Bounds from concavity in the Hubbard model on the square lattice of coupled ladders at n = 1

Spin-½ electrons move on an infinite two-dimensional lattice with sites A and B in each cell. Each cell's bonds, with the far end's cell offset in brackets, are of three types:
  α (in ladders): A–B, with t = 1
  β (in ladders): A–A(0,1), B–B(0,1), with t = 1
  γ (between ladders): B–A(1,0), with t = 0.7
Each site has four bonds.

  H = −Σ_bonds t T_ij + Σ_sites (U/2) q_i²,

with T_ij = Σ_σ (c†_iσ c_jσ + h.c.) and q_i = n_i − 1. Here U = 16. There is n = 1 electron per site, and e is the ground-state energy per site. What do energy bounds at other values of U prove about w = ⟨∂H/∂U⟩ per site, in any ground state at U = 16?

Bounds on e and w are rounded outwards (lower ones down, upper ones up). Gaps come from the printed numbers.

Here w = 0.5⟨q_i²⟩, averaged over equivalent terms. The ground state at U = 16 is a trial state at any other U, so e(U) ≤ e(16) + (U − 16)w. A lower bound at a larger U therefore limits w from below, and one at a smaller U from above.

Lower bounds come from Anderson's argument. In a symmetry-averaged state equivalent terms have equal means, so one cell of H has the same mean as any cluster operator h with the same total coefficient for each type of term. That mean is at least the lowest level of h over all particle numbers. All sites are equivalent. The coefficients are optimized on the sites A00 B00 B01 A10, and then on B01 A10 B10 A11 B11 A12 B12 A21, there with T_ij and S_i·S_j allowed on further pairs (S_i the spin at i), in 4 s a point. Sites are named by position, so B10 is site B of cell (1,0). Upper bounds are from mean-field states or strips in matrix-product states of bond dimension up to 64. The gap between the two is given relative to the energy that the upper bound gains over uncorrelated sites, filled at random so as to minimize just the on-site terms. These have energy 0.

At U = 16, with sites numbered from 1 as listed, the coefficients on four sites round to
  h = −T_12 − 2 T_23 − 0.7 T_24 + 13.11 q_2² + 2.89 q_3².
With 0, 1, 2, … electrons the lowest levels are about 16.00, 2.41, −1.103, −1.152, −1.152, −1.152, −1.103, 2.41, 16.00. The proved minimum gives e ≥ −1.1521/2 ≥ −0.577.

At U = 32, the coefficients on four sites round to
  h = −T_12 − 2 T_23 − 0.7 T_24 + 0.04 q_1² + 28.17 q_2² + 3.8 q_3² − 0.01 q_4².
The levels are about 32.00, 3.61, −0.53, −0.583, −0.579, −0.583, −0.53, 3.61, 32.00. The proved minimum gives e ≥ −0.5835/2 ≥ −0.292. A separate certificate, not shown, has less rounded coefficients, and its own minimum over all particle numbers gives −0.290.

The table's other lower bounds, including all those on 8 sites, come from separate certificates that are not shown. Unless stated otherwise, what follows uses the better lower bound in each row.
U | lower bound, 4 sites | lower bound, 8 sites | upper bound | gap
0 | −2.344 | −1.858 | – | –
4 | −1.538 | −1.053 | – | –
8 | −1.042 | −0.620 | −0.428 | 45%
12 | −0.751 | −0.415 | – | –
16 | −0.577 | −0.307 | −0.231 | 33%
24 | −0.387 | −0.200 | – | –
32 | −0.290 | −0.147 | −0.119 | 24%
48 | −0.192 | −0.097 | – | –
64 | −0.143 | −0.072 | – | –

The chords from U = 16 are:
  to 0: w ≤ (−0.231 + 1.858)/16 ≤ 0.102
  to 4: w ≤ (−0.231 + 1.053)/12 ≤ 0.069
  to 8: w ≤ (−0.231 + 0.620)/8 ≤ 0.049
  to 12: w ≤ (−0.231 + 0.415)/4 ≤ 0.046
  to 24: w ≥ (−0.200 + 0.231)/8 ≥ 0.003
  to 32: w ≥ (−0.147 + 0.231)/16 ≥ 0.005
  to 48: w ≥ (−0.097 + 0.231)/32 ≥ 0.004
  to 64: w ≥ (−0.072 + 0.231)/48 ≥ 0.003
So 0.005 ≤ w ≤ 0.046, from U = 32 and 12. The trial state has 0.013 (uncertified). With four sites the range is 0.001 to 0.102. The short chord to 24 is not the best, and over so small a step the gap 0.076 amounts to 0.0095 in w.

At U = 8 the best chords go to 16 and 4: w ≥ (−0.307 + 0.428)/8 ≥ 0.015 and w ≤ (−0.428 + 1.053)/4 ≤ 0.157, against 0.043 in the trial state.
At U = 32 the best chords go to 64 and 24: w ≥ (−0.072 + 0.119)/32 ≥ 0.001 and w ≤ (−0.119 + 0.200)/8 ≤ 0.011, against 0.004 in the trial state.
Thus w falls by at least 0.004 from U = 8 to 32. Concavity also fills in the table: e(20) is at least the average of −0.307 and −0.200, so at least −0.254, and at most −0.231 + 4 × (0.046) ≤ −0.047.